Cutting a C₁₄H₁₄ hydrocarbon with one hexagon into fragments: lower bounds in the Hubbard model

The molecule is C₁₄H₁₄, with the SMILES C=CC=CC1=CC(C=C)=CC(=C)C1=C. Its 14 carbons, numbered in that order, have one π orbital each, and the 14 bonds are 1–2–…–9, 10–11–12, 13–14, 5–13, 7–10 and 11–13. The Hamiltonian is H = −t Σ hᵢⱼ + U Σ nᵢ↑nᵢ↓, where hᵢⱼ = Σσ (c†ᵢσ cⱼσ + h.c.) hops along a bond. Here t = 1 and U = 6, so energies are in units of t.

We bound E₀, the lowest energy of this finite lattice model with 14 π electrons, using interacting pieces of at most six atoms.

Bounds are rounded outwards (lower ones down, upper ones up, after a tiny safety margin that can shift even round values). Gaps and percentages come from the printed numbers.

From above, the best determinant found, which breaks spin symmetry with |n↑ − n↓| up to 0.95, gives −4.505 and a matrix-product state of bond dimension 200 gives E₀ ≤ −5.841, with a hopping energy of −10.7. For a lower bound, put xᵢ = nᵢ − 1 and qᵢ = xᵢ²/2. Since Σxᵢ = 0, the on-site terms equal 6Σqᵢ. If H is cut into pieces, E₀ is at least the sum of their lowest eigenvalues, each taken over all electron numbers N and spins S (Anderson's bound).

Start with the bonds. Each term is shared equally among those of the 14 pieces that contain it. Like pieces share a row.

piece | how many | N, S | energy ≥
−h₁₂ + 6q₁ + 3q₂ | 2 | 2, 0 | −0.76040
−h₂₃ + 3(q₂ + q₃) | 2 | 2, 0 | −1.00001
−h₄₅ + 3q₄ + 2q₅ | 6 | 2, 0 | −1.10850
−h₅,₁₃ + 2(q₅ + q₁₃) | 2 | 2, 0 | −1.23607
−h₁₁,₁₂ + 2q₁₁ + 6q₁₂ | 2 | 2, 0 | −0.82843

So E₀ ≥ −2×0.76040 − 2×1.00001 − 6×1.10850 − 2×1.23607 − 2×0.82843 = −14.30082. The pieces' ground states disagree: ⟨q₁₁⟩ is 0.073 in {11, 12} but 0.138 in {11, 13} (the trial state has 0.076). Moving a little of a term to the piece where it contributes the higher energy raises the sum.

The next table tunes the shares, then adds a free-electron piece that spans the whole graph (its minimum is −Σ|one-electron levels|), and then lets overlapping pieces trade terms Sᵢ·Sⱼ, xᵢxⱼ and longer hops that cancel in the sum. A piece that lies inside a larger one is dropped. A linking piece is a bond that those rings miss, with its neighbours if that makes at most six.

pieces | how many | atoms in each | equal | tuned | free piece | trades | gap/hopping energy | seconds
bonds | 14 | 2 | −14.301 | −14.001 | −12.204 | −12.204 | 59% | 1.9
stars (an atom and its neighbours) | 10 | 3–4 | −8.271 | −6.791 | −6.791 | −6.718 | 8.2% | 4.0
connected triples | 18 | 3 | −9.244 | −7.969 | −7.969 | −7.856 | 19% | 6.0
hexagons with linking pieces | 7 | 4–6 | −7.847 | −6.460 | −6.460 | −6.327 | 4.5% | 13
connected sets of four | 26 | 4 | −8.959 | −6.688 | −6.688 | −6.472 | 5.9% | 31
bonds with all their neighbours | 10 | 4–6 | −7.962 | −6.377 | −6.377 | −6.255 | 3.9% | 29

For the bonds with all their neighbours, the three steps remove 75%, 0% and 6% of the equal shares' gap.

Here is a whole certificate on the bonds with all their neighbours, with the shares from the column “tuned” rounded. One piece is left with no terms. A piece's slack is its mean in the trial state less its bound.

piece | copies | N, S | energy ≥ | slack
−(h₁₂ + h₂₃) − 0.45h₃₄ + 6(q₁ + q₂) + 5.35q₃ − 0.35q₄ | 1 | 4, 0 | −1.180 | 0.039
0.05q₄ | 1 | 1, 1/2 | −0.001 | 0.004
−0.55h₃₄ − 0.85h₄₅ − 0.45h₅₆ − 0.3h₅,₁₃ + 0.65q₃ + 6.2q₄ + 4.05q₅ + 0.8q₆ − 0.05q₁₃ | 1 | 4, 0 or 6, 0 | −0.979 | 0.147
0.05(q₅ + q₆) | 1 | 2, 0 or 2, 1 | −0.001 | 0.008
−0.15h₄₅ − 0.2h₅₆ − 0.5h₅,₁₃ − 0.25h₁₁,₁₃ − 0.6h₁₃,₁₄ + 0.1q₄ + 2q₅ + 0.15q₆ − 0.05q₁₁ + 3.35q₁₃ + 3.5q₁₄ | 1 | 5, 1/2 or 7, 1/2 | −0.765 | 0.061
−0.35h₅₆ − 0.85h₆₇ − 0.3h₇₈ − 0.45h₇,₁₀ − 0.05q₅ + 5q₆ + 4.3q₇ + 0.25q₈ + 0.9q₁₀ | 1 | 5, 1/2 | −0.875 | 0.149
−0.2h₅,₁₃ − 0.15h₁₀,₁₁ − 0.25h₁₁,₁₂ − 0.4(h₁₁,₁₃ + h₁₃,₁₄) − 0.05q₅ + 0.15q₁₀ + 1.75q₁₁ + 1.35q₁₂ + 2.55q₁₃ + 2.5q₁₄ | 1 | 6, 0 | −0.591 | 0.031
−0.15h₆₇ − 0.7h₇₈ − 0.2h₇,₁₀ − h₈₉ + 1.75q₇ + 5.75q₈ + 6q₉ + 0.35q₁₀ | 1 | 5, 1/2 | −0.987 | 0.038
−0.35(h₇,₁₀ + h₁₁,₁₃) − 0.85h₁₀,₁₁ − 0.75h₁₁,₁₂ − 0.05q₇ + 4.6q₁₀ + 4.3q₁₁ + 4.65q₁₂ + 0.15q₁₃ | 1 | 5, 1/2 | −1.029 | 0.089

So E₀ ≥ −1.180 − 0.001 − 0.979 − 0.001 − 0.765 − 0.875 − 0.591 − 0.987 − 1.029 = −6.408. The slacks add up to 0.566, which is this certificate's gap up to rounding, and 26% of that lies in the piece on {5, 6, 7, 8, 10}. The best entry in the table of all the cuts gives −6.255 ≤ E₀ ≤ −5.841.